Bounds on the strength of the ¹A′ → ¹A″ line of chlorocarbene

Chlorocarbene, HCCl, lies in the yz plane, with z pointing from C to Cl and H on the +y side. It has C–H = 1.12 Å, C–Cl = 1.71 Å and ∠HCCl = 102°. Ĥ is the Coulomb Hamiltonian of 12 electrons (12 more are frozen) in 9 orbitals: 6a′² 7a′² 8a′² 9a′² 2a″² 10a′² of Hartree–Fock (RHF) in cc-pVDZ, and the 3 virtual combinations closest to the STO-3G space. Its rounded integrals define a finite-basis problem, not the continuum one. Energies are in mEh, with totals counted from E(RHF) = −497.827 Eh. The Fock levels are 6a′ −1174 (76% on Cl), 7a′ −846 (46% on C), 8a′ −602 (48% on Cl), 9a′ −515 (70% on Cl), 2a″ −508 (91% on Cl), 10a′ −386 (60% on C), 3a″ 135 (91% on C), 11a′ 370 (61% on C) and 12a′ 564 (53% on H). Percentages are uncertified weights of orbitals on atoms and, below, of vectors in excitations i → a of the RHF determinant (only the largest are listed). The active orbitals are then relaxed to minimize the mean energy of the two states below (CASSCF), and keep their names.

ψ₀ is the lowest of 1316 ¹A′ states and ψ₁ the lowest of 1204 ¹A″ states (in Cs), ω above it. Bound T = |⟨ψ₁|Σx|ψ₀⟩|, with the sum over electrons, in bohr, and this component's oscillator strength f = ⅔ωT² (ω in Eh), given sharp floors under the next level of each symmetry. The trial pairs φ₀, φ₁ start from the determinant with RHF's occupations and its best combination of single excitations (rank 0/1), and are improved by configuration interaction up to the given excitation ranks. Bounds are rounded outwards. Widths are taken from the printed bounds; other table entries, intermediate steps and diagnostics use unrounded values.

As an exception, the bounds on f come from the printed ones on T and ω. The sines s₀ and s₁ and the margin e are rounded up, and the percentage after “at least” down.

ψ₁ is 93% 10a′ → 3a″. The second levels, rounded down and proved by untimed Cholesky factorizations, are β = 133 for ¹A′ (87% 10a′² → 3a″²) and 151 for ¹A″ (86% 9a′ → 3a″). Filling the highest eigenvalues of x in these orbitals, 0.95, 0.9, 0, 0, 0 and 0, with 12 electrons gives ‖Σx‖ ≤ 3.7.

A trial state with mean energy E and spread σ is within an angle tan θ ≤ σ/(β − E) of its target; call the resulting sines s₀ and s₁. Let t = |⟨φ₁|Σx|φ₀⟩|, and let Δ_j = √(‖Σx φ_j‖² − t²) be the size of whatever else the operator makes of φ_j. Splitting each ψ along and across its φ, Cauchy–Schwarz puts T within e = s₁Δ₀ + s₀Δ₁ + s₀s₁‖Σx‖ of t cos θ₀ cos θ₁.

At rank 4/5, tan θ₀ ≤ 16.28/(133 + 64.68) and tan θ₁ ≤ 4.863/(151 − 14.14), so s₀ = 0.0821 and s₁ = 0.0356. There t = 0.3104, Δ₀ = 1.10 (87% 7a′ → 3a″) and Δ₁ = 0.965 (58% 7a′ 10a′ → 3a″² and 19% 10a′² → 3a″²). So e = 0.0356×1.10 + 0.0821×0.965 + 0.0821×0.0356×3.7 ≈ 0.130, and T lies between 0.9960×0.3104 − e and 0.3104 + e, in [0.18, 0.44]. Temple's corrections σ²/(β − E) are 1.34 and 0.173, which put ω in [78.6, 80.2] about E₁ − E₀ = 78.82.
trial pair | dimensions | ms | t | Δ₀ | Δ₁ | s₀ | s₁ | T | ω | f
rank 0/1 | 1/7 | 0.4 | 0.4291 | 1.18 | 0.980 | 0.920 | 0.971 | [0, 5.8] | [−1118, 787] | ≤ 18
rank 2/3 | 106/374 | 8 | 0.3240 | 1.11 | 0.963 | 0.433 | 0.459 | [0, 2.0] | [41, 122] | [0, 0.33]
rank 3/4 | 396/824 | 79 | 0.3195 | 1.11 | 0.961 | 0.344 | 0.248 | [0, 1.3] | [68, 104] | [0, 0.12]
rank 4/5 | 891/1129 | 250 | 0.3104 | 1.10 | 0.965 | 0.0821 | 0.0356 | [0.18, 0.44] | [78.6, 80.2] | [0.0016, 0.0104]
rank 5/6 | 1216/1204 | 420 | 0.3103 | 1.10 | 0.965 | 0.0336 | <10⁻⁷ | [0.277, 0.343] | [78.87, 79.11] | [0.0040, 0.0063]

At rank 4/5, 61% of e comes from the lower state's angle alone; the upper state is 137 below its β, and the lower one 198. At rank 5/6, where one trial state is all but exact, T's interval, of first order in the errors, is 21% of its middle wide, while ω's, of second order, is 0.30%. This space has no diffuse or outer correlating orbitals, so the real line can lie far from the model's. The starting pair gives f = 0.00919, at least 45% too high.

Varying C–Cl, with new orbitals, rank 5/6 gives (omitting any geometry where the exact T or ω is too small, or ψ₁ is far from the starting φ₁):
C–Cl | upper state | s₀ | s₁ | T | ω
1.50 Å | 95% 10a′ → 3a″ | 0.0338 | <10⁻⁷ | [0.282, 0.350] | [77.12, 77.35]
1.71 Å | 93% 10a′ → 3a″ | 0.0336 | <10⁻⁷ | [0.277, 0.343] | [78.87, 79.11]
2.00 Å | 86% 10a′ → 3a″ | 0.0499 | <10⁻⁷ | [0.222, 0.317] | [78.43, 78.86]
2.30 Å | 79% 10a′ → 3a″ | 0.111 | <10⁻⁷ | [0.05, 0.27] | [67.9, 69.2]

The energy ω is higher at 1.71 Å than at any other value shown.